Ground-state bootstrap of a circuit of four Josephson junctions on three islands

Superconducting islands 1, 2 and 3 and the ground, 0, are joined by the junctions 1–0, 1–3 (flux phase π/2), 2–0 and 3–0. A junction of the default area, 1, has capacitance C and Josephson energy 0.5, in units of e²/2C. A further capacitance 2C joins each of 1–2 and 2–3. H = 4nᵀc⁻¹n + V, where c is the capacitance matrix in units of C, nⱼ = −i ∂/∂φⱼ counts Cooper pairs, with no cut-off, and
  V = −0.5 cos φ₁ − 0.5 cos φ₂ − 0.5 cos φ₃ + 0.5 sin(φ₁ − φ₃).
Bound the ground energy E₀ on both sides.

Bounds, including derived ones, are rounded outwards (lower ones down, upper ones up). Gaps and growth factors come from the printed numbers.

Here c = [4, −2, −1; −2, 5, −2; −1, −2, 4], so the charging energy is (64n₁² + 80n₁n₂ + 72n₁n₃ + 60n₂² + 80n₂n₃ + 64n₃²)/35. The ground state is invariant under (φ₁, φ₂, φ₃) → (−φ₃, −φ₂, −φ₁). For an angle θ, write i[H, θ] = 2κm with [θ, m] = i, and V′ = i[m, V]. The stationarity of m sin tθ is the recursion 2κt⟨m cos tθ m⟩ = ⟨V′ sin tθ⟩ − ½κt³⟨cos tθ⟩. For instance, at t = 1:
  θ = φ₁: κ = 64/35, m = n₁ + 0.625n₂ + 0.5625n₃, V′ = 0.5 sin φ₁ + 0.3125 sin φ₂ + 0.28125 sin φ₃ + 0.21875 cos(φ₁ − φ₃)
    ⟨m cos θ m⟩ = (560 − 2048⟨cos φ₁⟩ + 245⟨sin φ₃⟩ − 560⟨cos 2φ₁⟩ − 350⟨cos(φ₁ + φ₂)⟩ − 315⟨cos(φ₁ + φ₃)⟩ + 315⟨cos(φ₁ − φ₃)⟩ + 350⟨cos(φ₁ − φ₂)⟩ + 245⟨sin(2φ₁ − φ₃)⟩)/8192
  θ = φ₁ − φ₃: κ = 1.6, m = 0.5n₁ − 0.5n₃, V′ = 0.25 sin φ₁ − 0.25 sin φ₃ + 0.5 cos(φ₁ − φ₃)
    ⟨m cos θ m⟩ = (5⟨cos φ₁⟩ + 5⟨cos φ₃⟩ − 32⟨cos(φ₁ − φ₃)⟩ − 5⟨cos(2φ₁ − φ₃)⟩ − 5⟨cos(φ₁ − 2φ₃)⟩ + 10⟨sin(2φ₁ − 2φ₃)⟩)/128
  θ = φ₂: κ = 12/7, m = (2n₁ + 3n₂ + 2n₃)/3, V′ = (2 sin φ₁ + 3 sin φ₂ + 2 sin φ₃)/6
    ⟨m cos θ m⟩ = (21 − 72⟨cos φ₂⟩ − 14⟨cos(φ₁ + φ₂)⟩ + 14⟨cos(φ₁ − φ₂)⟩ − 21⟨cos 2φ₂⟩ − 14⟨cos(φ₂ + φ₃)⟩ + 14⟨cos(φ₂ − φ₃)⟩)/288

For a real periodic F, H is the local energy ε = (H exp F)/exp F plus a positive form in the operators ∂ⱼ − ∂ⱼF. Take
  F = 0.18 cos φ₁ + 0.2 cos φ₂ + 0.18 cos φ₃ − 0.22 sin(φ₁ − φ₃)
  ∂₁F = −0.18 sin φ₁ − 0.22 cos(φ₁ − φ₃)
  ∂₂F = −0.2 sin φ₂
  ∂₃F = −0.18 sin φ₃ + 0.22 cos(φ₁ − φ₃)
  ε = (−5786 − 7475 cos φ₁ + 1386 sin φ₁ − 6875 cos φ₂ − 7475 cos φ₃ − 1386 sin φ₃ + 1296 cos 2φ₁ + 1800 cos(φ₁ + φ₂) + 1458 cos(φ₁ + φ₃) − 1458 cos(φ₁ − φ₃) + 6475 sin(φ₁ − φ₃) − 1800 cos(φ₁ − φ₂) + 1500 cos 2φ₂ + 1800 cos(φ₂ + φ₃) − 1800 cos(φ₂ − φ₃) + 1296 cos 2φ₃ − 1386 sin(2φ₁ − φ₃) − 1386 sin(φ₁ − 2φ₃) − 1694 cos(2φ₁ − 2φ₃))/43750
A sum of squares proves ε ≥ −0.67, so E₀ ≥ −0.67.

At level L, an operator O combines products of up to L of V's exponentials, and of up to L − 1 with one nⱼ. Every state has ⟨O†O⟩ ≥ 0, and the ground state is stationary and has ⟨O†[H, O]⟩ ≥ 0 too. The least and greatest ⟨H⟩ that they allow bound E₀, by exactly checked semidefinite duals. The gap is from the lower bound to the best trial energy, relative to the energy gained from V, −E₀ ≈ 0.289.

L | operators | lower, from ⟨O†O⟩ alone | lower | upper | gap | seconds
1 | 12 | −0.496 | −0.364 | none | 0.26 | 0.1
2 | 62 | −0.2988 | −0.2904 | 1.523 | 0.0055 | 7

Trial states give E₀ ≤ −0.211 (a product state) and E₀ ≤ −0.2888 (all |nⱼ| ≤ 9). With constraints left out at level 2:

restriction | lower | distance from the best trial energy grows by
only multiples of one term's angle | −0.2978 | ×5.6
no product of two exponentials | −0.309 | ×13
no new operator uses φ₁ or φ₃ | −0.323 | ×21
no new operator uses φ₁ − φ₃ | −0.302 | ×8.3
no new operator uses φ₂ | −0.311 | ×14

The constraints bound other means too. The last two columns are uncertified.

mean of | certified at level 2, with ⟨H⟩ ≤ the trial energy | an optimum of ⟨O†O⟩ ≥ 0 at level 1 | product state
cos φ₁ | [0.270, 0.301] | 0.40 | 0.27
sin(φ₁ − φ₃) | [−0.322, −0.283] | −0.40 | −0.037
cos φ₂ | [0.284, 0.327] | 0.46 | 0.27
n₁² | [0.082, 0.102] | 0.11 | 0.041
n₁n₂ | [−0.0107, −0.0045] | −0.021 | 0 within 10⁻⁴
cos(φ₁ − φ₃) | [0.096, 0.125] | 0.20 | 0.069

O = 0.4 cos φ₁ + 0.5 sin φ₁ − sin φ₂ − 0.4 cos φ₃ + 0.5 sin φ₃ has zero mean, ⟨O[H, O]⟩ ≤ 1.532 and ⟨O²⟩ ≥ 0.826, so E₁ − E₀ ≤ 1.855 (diagonalization gives 1.003). With a flux phase of 0 on junction 1–3 instead, level 2 and a trial state put E₀ in [−0.3418, −0.3394], lower by at least 0.049. With a flux phase of π on junction 1–3 instead, level 2 and a trial state put E₀ in [−0.23364, −0.23297], higher by at least 0.0551.